Jaynes–Cummings–Hubbard model on the lattice of corner-sharing octahedra at filling 1

Each site of the infinite lattice of corner-sharing octahedra (the anion sites of a cubic perovskite) holds any number of photons a, and one two-level atom with lowering operator σ, so that n = a†a + σ†σ counts excitations. A site has 8 neighbours.
H = −Σ_⟨ij⟩ K_ij + Σ u_i, with K_ij = a_i†a_j + h.c. and u = 50σ†σ − 100(a†σ + σ†a).
Bound e, the lowest energy per site at mean density ⟨n⟩ = 1.

Bounds and percentage ranges are rounded outwards (lower ends down, upper ends up), and the tail's coefficients down. Gaps and other percentages come from the printed numbers.

Anderson's bound writes H as a sum of overlapping cluster Hamiltonians h, each at least its lowest level. A chemical potential handles the density: replacing u by v = u + 52n shifts e by 52. Each h conserves N = Σ n, so small N can be diagonalized (levels at or near the minimum are rounded down, to certified floors). For the tail of large N, h is bounded by a sum of one-site floors, since ±K_ij ≤ n_i + n_j, and a tangent to the lower polariton, 25 − √(625 + 10000n), gives u ≥ −16129/304 − (625/19)n.
A bond has h = −K₁₂ + (1/8)(v₁ + v₂). On |σ, σ⟩, |a, σ⟩, |a, a⟩, |aσ, 0⟩, |a², 0⟩ (symmetrized) it is [51/2, −(25/2)√2, 0, 0, 0; −(25/2)√2, 77/4, −(25/2)√2, −1, 0; 0, −(25/2)√2, 13, 0, −2; 0, −1, 0, 77/4, −(25/2)√2; 0, 0, −2, −(25/2)√2, 13]. For N = 0…4 the lowest levels are 0, −3.89, −6.9057, −6.865, −6.064. For whole n the floor is (211/152)n − 6.632 ≥ 1.3n − 6.632 on each end, so h ≥ 1.3N − 13.264, which is at least −6.764 from N = 5 on. So e ≥ −52 + 4 × (−6.9057) ≥ −79.623.

Trial states bound e from above. The best Gutzwiller product of one-site states that was found has n = 1. On-site energy −78.0776 and hopping 0 give e ≤ −78.077. Products of clusters of 2 sites, holding 1/8 of the bonds, give −78.103. Those of 3 sites, holding 1/4 of the bonds, give −78.132. Those of 4 sites, holding 5/16 of the bonds, give −78.147. A pair gas starts from n = 1 everywhere, each site in its lowest state, with energy −78.078. Exciting a bond to the normalized first-order correction to its two sites costs Δ = 37.69, with matrix element τ = 1.399. Let ψ be the square root of a distribution that excites disjoint bonds with weight y² each, y = 0.036. As ψ ≥ 0 and no off-diagonal element of H is positive, other hops can be dropped, and a bond that is excited with probability w adds at most w(Δ − 2τ/y). The monomer–dimer recursion gives w ≥ 0.001271. With 4 bonds per site that adds at most −0.203, so e ≤ −78.281.

In the table, a cluster's bonds first have equal weights within a class, each with its share of its ends. Then each u, n and bond gets its own weight. The chemical potential is optimized for every entry. Sectors up to the listed N are certified one by one, on symmetric states, which hold the lowest level by Perron–Frobenius. An asterisk means that the tail's floor is reached, so a higher N could do better. Gaps from the reweighted bounds to −78.281 are relative to T = 0.395, the size of the retained hopping energy in the pair gas.
clusters | sites | N ≤ | states in the largest sector | e ≥ (equal) | e ≥ (reweighted) | gap | seconds
bonds | 2 | 18 | 37 | −79.623 | −79.623 | 340% | 0.1
pairs of adjacent bonds | 3 | 16 | 529 | −79.193 | −79.089 | 205% | 2
triangles | 3 | 8 | 51 | −79.083 | −79.083 | 203% | 0.1
two triangles on one bond | 4 | 16 | 3017 | −78.881 | −78.840* | 142% | 2

For the two triangles on one bond, leaving the weights of n, of u or of the bonds unoptimized gives −78.876, −78.881 or −78.860. With all weights free, also making equivalent sites agree on every P(n) up to n = 4 gives −78.838. Thus −78.838 ≤ e ≤ −78.281, and the Gutzwiller bound is too high by 51% to 193% of T.

With the hopping scaled by s, using reweighted two triangles on one bond:
s | e ≥ | Gutzwiller e ≤
1/4 | −78.116 | −78.077
1/2 | −78.242 (limited by the tail) | −78.077
3/4 | −78.476 (limited by the tail) | −78.077
5/4 | −79.349 | −78.141
3/2 | −80.009 | −78.580
2 | −81.740 | −80.191
As e is concave in s, the true hopping energy at s = 1 is at least (−80.009 + 78.281)/0.5 = −3.456 and at most (−78.281 + 78.116)/0.75 = −0.22.